Local energies for the Bose–Hubbard model on a strip of four triangles

The bonds ⟨ij⟩ are 1–2, 1–3, 2–3, 2–4, 3–4, 3–5, 4–5, 4–6, 5–6. N bosons have H = −Σ t(bᵢ†bⱼ + bⱼ†bᵢ) + Σ U nᵢ(nᵢ − 1)/2. Enclose the lowest eigenvalue E₀ for
  (a) N = 2; t = 2 on 2–4, 3–5 and 1 elsewhere; U = −2 on sites 1, 6 and −1 elsewhere
  (b) N = 2; t = 1; U = −2

Bounds are rounded outwards (lower ones down, upper ones up). Percentages come from the rounded numbers as printed.

(a) Use the symmetric wavefunction ψ of the N positions, labelled by the sites' occupations. A hop from a site with n bosons then carries a factor n. No off-diagonal element is positive, so by Perron–Frobenius some ground state is nonnegative and has every symmetry. Up to the site permutation (1 6)(2 5)(3 4), the amplitudes (with their weights) are ψ₁ on 200000 (2), ψ₂ on 110000 (4), ψ₃ on 101000 (4), ψ₄ on 100100 (4), ψ₅ on 100010 (4), ψ₆ on 100001 (2), ψ₇ on 020000 (2), ψ₈ on 011000 (4), ψ₉ on 010100 (4), ψ₁₀ on 010010 (2), ψ₁₁ on 002000 (2), ψ₁₂ on 001100 (2). The weight w counts the configurations that share an amplitude, times N!/Π nᵢ!. H is symmetric for the squared norm Σ wψ², and ⟨H⟩ = Σ wψ(Hψ)/Σ wψ². On the amplitudes, H acts as
  (Hψ)₁ = −2ψ₁ − 2ψ₂ − 2ψ₃
  (Hψ)₂ = −ψ₁ − ψ₃ − 2ψ₄ − ψ₇ − ψ₈
  (Hψ)₃ = −ψ₁ − ψ₂ − ψ₄ − 2ψ₅ − ψ₈ − ψ₁₁
  (Hψ)₄ = −2ψ₂ − ψ₃ − ψ₅ − ψ₆ − ψ₉ − ψ₁₂
  (Hψ)₅ = −2ψ₃ − ψ₄ − ψ₆ − ψ₉ − ψ₁₀
  (Hψ)₆ = −2ψ₄ − 2ψ₅
  (Hψ)₇ = −2ψ₂ − ψ₇ − 2ψ₈ − 4ψ₉
  (Hψ)₈ = −ψ₂ − ψ₃ − ψ₇ − ψ₉ − 2ψ₁₀ − ψ₁₁ − 2ψ₁₂
  (Hψ)₉ = −ψ₄ − ψ₅ − 2ψ₇ − ψ₈ − ψ₁₀ − 2ψ₁₁ − ψ₁₂
  (Hψ)₁₀ = −2ψ₅ − 4ψ₈ − 2ψ₉
  (Hψ)₁₁ = −2ψ₃ − 2ψ₈ − 4ψ₉ − ψ₁₁ − 2ψ₁₂
  (Hψ)₁₂ = −2ψ₄ − 4ψ₈ − 2ψ₉ − 2ψ₁₁
The row sums are −6, −6, −7, −7, −6, −4, −9, −9, −9, −8, −11, −10, so E₀ ≥ −11 (Gershgorin).

For any positive ψ, the lowest level is a weighted average of the entry-by-entry ratios Hψ/ψ, as the overlap of ψ with that nonnegative ground state shows. So the least ratio is a lower bound (Barta), while ⟨H⟩ is an upper bound. ψ = (2, 3, 3, 3, 3, 2, 5, 5, 5, 4, 6, 6) gives Hψ = (−16, −21, −25, −25, −20, −12, −41, −42, −43, −36, −54, −48), with ratios of about −8, −7, −8.33, −8.33, −6.67, −6, −8.2, −8.4, −8.6, −9, −9, −8. The least gives E₀ ≥ −9, and ⟨H⟩ = (−64 − 252 − 300 − 300 − 240 − 48 − 410 − 840 − 860 − 288 − 648 − 576)/(8 + 36 + 36 + 36 + 36 + 8 + 50 + 100 + 100 + 32 + 72 + 72) = −2413/293 ≤ −8.2354.

ψ = (5, 7, 9, 8, 7, 4, 14, 15, 15, 13, 19, 17) gives Hψ = (−42, −59, −68, −66, −58, −30, −118, −124, −126, −104, −161, −144), with ratios of about −8.4, −8.43, −7.56, −8.25, −8.29, −7.5, −8.43, −8.27, −8.4, −8, −8.47, −8.47. The least gives E₀ ≥ −161/19 ≥ −8.4737, and ⟨H⟩ = (−420 − 1652 − 2448 − 2112 − 1624 − 240 − 3304 − 7440 − 7560 − 2704 − 6118 − 4896)/(50 + 196 + 324 + 256 + 196 + 32 + 392 + 900 + 900 + 338 + 722 + 578) = −6753/814 ≤ −8.2960.

Hence −8.4737 ≤ E₀ ≤ −8.2960, a gap of 2.8% of the trial energy's depth below the best unsymmetrized configuration (at −2). Numerically (uncertified) E₀ ≈ −8.3043, so the lower bound has 95% of the slack.

(b) Now
  (Hψ)₁ = −2ψ₁ − 2ψ₂ − 2ψ₃
  (Hψ)₂ = −ψ₁ − ψ₃ − ψ₄ − ψ₇ − ψ₈
  (Hψ)₃ = −ψ₁ − ψ₂ − ψ₄ − ψ₅ − ψ₈ − ψ₁₁
  (Hψ)₄ = −ψ₂ − ψ₃ − ψ₅ − ψ₆ − ψ₉ − ψ₁₂
  (Hψ)₅ = −ψ₃ − ψ₄ − ψ₆ − ψ₉ − ψ₁₀
  (Hψ)₆ = −2ψ₄ − 2ψ₅
  (Hψ)₇ = −2ψ₂ − 2ψ₇ − 2ψ₈ − 2ψ₉
  (Hψ)₈ = −ψ₂ − ψ₃ − ψ₇ − ψ₉ − ψ₁₀ − ψ₁₁ − ψ₁₂
  (Hψ)₉ = −ψ₄ − ψ₅ − ψ₇ − ψ₈ − ψ₁₀ − ψ₁₁ − ψ₁₂
  (Hψ)₁₀ = −2ψ₅ − 2ψ₈ − 2ψ₉
  (Hψ)₁₁ = −2ψ₃ − 2ψ₈ − 2ψ₉ − 2ψ₁₁ − 2ψ₁₂
  (Hψ)₁₂ = −2ψ₄ − 2ψ₈ − 2ψ₉ − 2ψ₁₁
The row sums are −6, −5, −6, −6, −5, −4, −8, −7, −7, −6, −10, −8, so E₀ ≥ −10.

ψ = (3, 3, 3, 3, 3, 2, 5, 4, 4, 3, 6, 5) gives Hψ = (−18, −18, −22, −20, −15, −12, −32, −29, −29, −22, −44, −34), with ratios of about −6, −6, −7.33, −6.67, −5, −6, −6.4, −7.25, −7.25, −7.33, −7.33, −6.8. The least gives E₀ ≥ −22/3 ≥ −7.3334, and ⟨H⟩ = (−108 − 216 − 264 − 240 − 180 − 48 − 320 − 464 − 464 − 132 − 528 − 340)/(18 + 36 + 36 + 36 + 36 + 8 + 50 + 64 + 64 + 18 + 72 + 50) = −413/61 ≤ −6.7704.

ψ = (7, 7, 9, 8, 6, 4, 13, 12, 12, 9, 19, 15) gives Hψ = (−46, −49, −59, −53, −42, −28, −88, −84, −82, −60, −134, −102), with ratios of about −6.57, −7, −6.56, −6.625, −7, −7, −6.77, −7, −6.83, −6.67, −7.05, −6.8. The least gives E₀ ≥ −134/19 ≥ −7.0527, and ⟨H⟩ = (−644 − 1372 − 2124 − 1696 − 1008 − 224 − 2288 − 4032 − 3936 − 1080 − 5092 − 3060)/(98 + 196 + 324 + 256 + 144 + 32 + 338 + 576 + 576 + 162 + 722 + 450) ≤ −6.8549.

Hence −7.0527 ≤ E₀ ≤ −6.8549, a gap of 4.1% of the trial energy's depth below the best unsymmetrized configuration (at −2). Numerically E₀ ≈ −6.8593, so the lower bound has 98% of the slack.